Proving the ground-state spin of a seven-site cluster with 11 bonds as a hopping varies

The seven sites have one orbital each, and the 11 bonds are 1–2–3–4–5–6, 1–3, 1–6, 2–5, 3–6, 3–7 and 5–7. The Hamiltonian is H = −t Σ hᵢⱼ + U Σ nᵢ↑nᵢ↓, where hᵢⱼ = Σσ (c†ᵢσ cⱼσ + h.c.) hops along a bond. Here t = 1 and U = 6, so energies are in units of t.

Let H(λ) be this Hamiltonian with the hopping on 4–5 multiplied by λ. E(S) is the finite model's lowest energy with four electrons and total spin S. Which spin is lowest at each point of 0.2 ≤ λ ≤ 0.6?

Lower bounds are rounded down (after a tiny safety margin that can shift even round values), intervals where the spin is proved are rounded inwards, and those that contain a crossing outwards. Percentages come from the printed intervals.

Values on a grid prove nothing in between, but each E is a minimum of functions linear in λ, and so is concave. It therefore lies above the chord through any two lower bounds, between their points, and below the straight line ⟨H(λ)⟩ of any one trial state, whose slope is that state's hopping energy on the scaled bonds per unit λ. The lower bounds below come from verified Cholesky factorizations (the numbers of multiplets are 196 for S = 0 and 210 for S = 1; 0.1 s in all), and the lines from the lowest state at each point, rounded upwards.

λ | E(0) ≥ | line above E(0) | E(1) ≥ | line above E(1) | other spins ≥
0.2 | −6.2010 | −6.2235 + 0.1131λ | −6.2413 | −6.293 + 0.2594λ | −4.3872
0.35 | −6.2072 | −6.135 − 0.2057λ | −6.2099 | −6.2639 + 0.1547λ | −4.3358
0.358 | −6.2089 | −6.1287 − 0.2238λ | −6.2087 | −6.2617 + 0.1484λ | −4.3333
0.6 | −6.3217 | −5.9221 − 0.6657λ | −6.2001 | −6.142 − 0.0965λ | −4.2739

The lines above E(0) from λ = 0.358 and 0.6 meet at λ ≈ 0.4675, at a height of −6.2333. The nearest rival chord, under E(1), is at −6.2048 there and clears both ends too, so S = 0 on that whole interval. The points were chosen one at a time, each near the middle of a long stretch that was still open. Using every interval's chords and the lines from its two ends, they decide this much:

point added | proved | share of the range left open
0.2 and 0.6 | S = 1 on (0.2, 0.271); S = 0 on (0.443, 0.6) | 43%
0.35 | S = 1 on (0.2, 0.354); S = 0 on (0.362, 0.6) | 2.0%
0.358 | S = 1 on (0.2, 0.357); S = 0 on (0.3577, 0.6) | 0.18%

The triplet and the singlet cross somewhere in 0.3570 ≤ λ ≤ 0.3577. At λ = 0.358 their lines' slopes are 0.1484 and −0.2238, so raising λ favours the singlet.